Ground state of 9 particles with the Yukawa repulsion exp(−r)/r on a cone

9 identical classical particles lie on the cone z = 0.5ρ, ρ ≤ 1 (ρ is the distance from the z axis). Each of the 36 pairs adds v = exp(−r)/r, with r the straight-line distance. Enclose the lowest energy E₀ over all configurations.

Bounds, including the cost of any other n, are rounded outwards (lower ones down, upper ones up). Gaps come from the printed bounds.

The tangent in r² at r = 1.5 gives v ≥ 0.33469 − 0.082641r² (rounded outwards). All points lie in a ball of squared radius 1, so Σ_pairs r² ≤ 81, and E₀ ≥ 5.35. A regular 9-gon at ρ = 1 has the distances 0.684, 1.286, 1.732, 1.97. Unrounded, they give v = 0.73764, 0.21507, 0.10215, 0.070831, so E₀ ≤ 10.132.

The best of 600 numerical descents (point group C8v), with its particles grouped by place on the meridian, and with distances and energies from the unrounded positions:
particles | ρ | z | azimuths φ (°) | nearest r | Σv within
1 | 0 | 0 | – | 1.118 | 0
8 | 1 | 0.5 | 0 45 90 135 180 225 270 315 | 0.765 | 7.190363
Pairs between rows add 2.339263. The total, verified and rounded up, gives E₀ ≤ 9.52963.

Let K(x, x′) = Σ_m K_m(s, s′) cos m(φ − φ′), s being the place on the meridian. If each K_m is a positive semidefinite form in a few functions of s, then Σ_ij K, with i = j included, is a sum of squares. Subtracting it and sharing the one-body terms among the pairs gives E₀ ≥ 36 min [v − 2K(x, x′) + W(x) + W(x′)] with W = −K(x, x)/8. With functions adapted to the trial configuration above, a semidefinite program picks K at sampled positions, and the minimum is then bounded rigorously on small cells that cover all positions. Its dual, the relaxed optimum, is a pair distribution that no configuration need have. The table gives its (uncertified) particle count and mean z in zones cut midway between the rows above, omitting zones with under 0.01 and merging neighbours whose means nearly coincide. Gaps are relative to 9a|v′(a)| = 9.66, with a = 0.765 the median nearest distance.
functions for m = 0, 1, … | relaxed optimum | lower bound | gap | seconds
3 1 1 | 9 at 0.5 | 7.44 | 22% | 5.5
3 2 1 1 1 | 1 at ≈0, 8 at 0.5 | 9.257 | 2.8% | 6.4
5 3 2 2 1 1 1 | 1 at ≈0, 8 at 0.5 | 9.52909 | 0.0056% | 7.4

A harmonic costs nothing on a thin ring where its own sum vanishes. On the trial's largest row, the unrounded angles give Σ_ij cos m(φ − φ′) = 0 for m = 1 to 6. Most of the best kernel's gap of 0.00054 is lost in passing from sampled positions to whole cells.

The number n of particles with z < 0.25 is 1 in the trial and 1 in the best kernel's relaxed optimum. Once n is fixed, pairs with two, one or no particles there can have separate minima. For n = 1 a new kernel gives 8 × 0.25773032 + 28 × 0.26669308 ≥ 9.52924. One more kernel is made for n = 0 and one for n = 2 to 9 together (19 s in all), and each n takes the best bound from any kernel, the earlier ones included:
n | E, at least
0 | 10.07328
1 | 9.52924
2 | 10.38209
3 | 11.21540
4 to 9 | 11.94000
Every ground state thus has n = 1, and any other n costs at least 0.54 more. In all, 9.52924 ≤ E₀ ≤ 9.52963, a gap of 0.0040% against the tangent's 43%.